Building the Kantorovich potential of four electrons on 11 sites of a simple cubic lattice

A finite lattice model has four electrons, at most one per site. The sites are A (0,1,0), B (1,1,0), C (0,2,0), D (1,2,0), E (0,0,1), F (0,1,1), G (1,1,1), H (0,2,1), J (1,2,1), K (0,1,2), L (1,1,2). The screened pair energy 100 exp(−r/3)/r is rounded to w = 72, 44, 32, 26, 21, 18 at squared distances r² = 1, 2, 3, 4, 5, 6. The mean occupations are ρ = A 0.3, B 0.3, C 0.2, D 0.3, E 0.2, F 0.7, G 0.4, H 0.4, J 0.7, K 0.3, L 0.2. A plan is a mixture of configurations (lists of occupied sites) with these means, and V is the least mean repulsion of any plan. No quantum state with these occupations has less.

The pair energies are
   B  C  D  E  F  G  H  J  K  L
A 72 72 44 44 72 44 44 32 26 21
B    44 72 32 44 72 32 44 21 26
C       72 21 44 32 72 44 21 18
D          18 32 44 44 72 18 21
E             72 44 26 21 44 32
F                72 72 44 72 44
G                   44 72 44 72
H                      72 44 32
J                         32 44
K                            72

Given any potential u on the sites, call a configuration's repulsion minus its sum of u its net energy. If c is the lowest of the 330 net energies, averaging gives V ≥ c + Σ u_i ρ_i. Start from the potential of ρ less the one unit of charge nearest the site (its own first), rounded: u = A 128, B 123, C 116, D 120, E 90, F 165, G 166, H 150, J 143, K 105, L 100. The lowest is DEGH, with c = 220 − 120 − 90 − 166 − 150 = −306, so V ≥ −306 + 546 = 240.

If every lowest configuration has at most k electrons in a set S, but ρ(S) > k, raising u on S by δ gains δ(ρ(S) − k), until a fuller configuration ties. Each step scans many sets for an S with a large gain. It lists the configurations that are lowest, then one that ties with them soonest and its present net energy.
1. S = FJ has ρ = 1.4 but gets none from DEGH. CFJL has 2 there, at 238 − 116 − 165 − 143 − 100 = −286, so δ = 20/2 = 10. Now u = (128, 123, 116, 120, 90, 175, 166, 150, 153, 105, 100), c = −306, V ≥ 254.
2. S = AEFHJ has ρ = 2.3 but gets 2 from CFJL, DEGH. AFJL has 3 there, at 257 − 128 − 175 − 153 − 100 = −299, so δ = 7. Now u = (135, 123, 116, 120, 97, 182, 166, 157, 160, 105, 100), c = −320, V ≥ 256.1.
3. S = EFHJK has ρ = 2.3 but gets 2 from AFJL, CFJL, DEGH. BFHJ has 3 there, at 308 − 123 − 182 − 157 − 160 = −314, so δ = 6. Now u = (135, 123, 116, 120, 103, 188, 166, 163, 166, 111, 100), c = −332, V ≥ 257.9.
4. S = ACDFGHJK has ρ = 3.3 but gets 3 from AFJL, BFHJ, CFJL, DEGH. AGHK has 4 there, at 246 − 135 − 166 − 163 − 111 = −329, so δ = 3. Now u = (138, 123, 119, 123, 103, 191, 169, 166, 169, 114, 100), c = −341, V ≥ 258.8.
5. S = ACDEFHJK has ρ = 3.1 but gets 3 from AFJL, AGHK, BFHJ, CFJL, DEGH, DFGH. AEHJ has 4 there, at 239 − 138 − 103 − 166 − 169 = −337, so δ = 4. Now u = (142, 123, 123, 127, 107, 195, 169, 170, 173, 118, 100), c = −353, V ≥ 259.2.
6. S = ABCDEFGJK has ρ = 3.4 but gets 3 from AEHJ, AFJL, AGHK, AHJK, BFHJ, CFJL, DEGH, DFGH. AGJK has 4 there, at 250 − 142 − 169 − 173 − 118 = −352, so δ = 1. Now u = (143, 124, 124, 128, 108, 196, 170, 170, 174, 119, 100), c = −356, V ≥ 259.6.
7. S = ABCD has ρ = 1.1 but gets 1 from AEHJ, AFJL, AGHK, AGJK, AHJK, BFHJ, BFJK, CEFJ, CFGJ, CFJK, CFJL, DEGH, DFGH. BCFJ has 2 there, at 264 − 124 − 124 − 196 − 174 = −354, so δ = 2. Now u = (145, 126, 126, 130, 108, 196, 170, 170, 174, 119, 100), c = −358, V ≥ 259.8.

The lowest configurations can now be mixed into ρ, and such a plan attains the bound:
probability | configuration | repulsion | sum of u
0.2 | AFJL | 72 + 32 + 21 + 44 + 44 + 44 = 257 | 615
0.2 | DEGH | 18 + 44 + 44 + 44 + 26 + 44 = 220 | 578
0.1 | AGJK | 44 + 32 + 26 + 72 + 44 + 32 = 250 | 608
0.1 | BCFJ | 44 + 44 + 44 + 44 + 44 + 44 = 264 | 622
0.1 | BFHJ | 44 + 32 + 44 + 72 + 44 + 72 = 308 | 666
0.1 | BFJK | 44 + 44 + 21 + 44 + 72 + 32 = 257 | 615
0.1 | CFJK | 44 + 44 + 21 + 44 + 72 + 32 = 257 | 615
0.1 | DFGH | 32 + 44 + 44 + 72 + 72 + 44 = 308 | 666
Hence V = 0.2·257 + 0.2·220 + 0.1·250 + 0.1·264 + 0.1·308 + 0.1·257 + 0.1·257 + 0.1·308 = 259.8, which is 92.33 below the mean field, Σ_{i<j} w_ij ρ_i ρ_j = 352.13. Relative to that 92.33, the gap was 21% initially, 4.0% after step 2, 1.1% after step 4 and 0.22% after step 6.

Since c doesn't depend on ρ, the same u is a tangent bound for every other density:
charge moved | tangent bound | exact | an optimal plan
0.1 from E to C | 259.8 + 0.1·18 = 261.6 | 261.6 | 0.2 BCFJ + 0.2 DFGH + 0.1 AFJL + 0.1 AGJK + 0.1 AHJK + 0.1 BFJK + 0.1 CFJL + 0.1 DEGH
0.1 from H to F | 259.8 + 0.1·26 = 262.4 | 262.4 | 0.2 AFJL + 0.2 BFJK + 0.2 DFGH + 0.1 AGJK + 0.1 BCFJ + 0.1 CEFJ + 0.1 DEGH
0.4 from F to C | 259.8 − 0.4·70 = 231.8 | 238.4 | 0.2 ADGH + 0.2 BCJK + 0.2 CFJL + 0.1 AHJK + 0.1 BCFJ + 0.1 CEGJ + 0.1 DEGH
0.4 from G to E | 259.8 − 0.4·62 = 235 | 241.1 | 0.2 BFJK + 0.2 CEFJ + 0.2 DFHL + 0.1 ADEH + 0.1 AEHJ + 0.1 AEJK + 0.1 BEFJ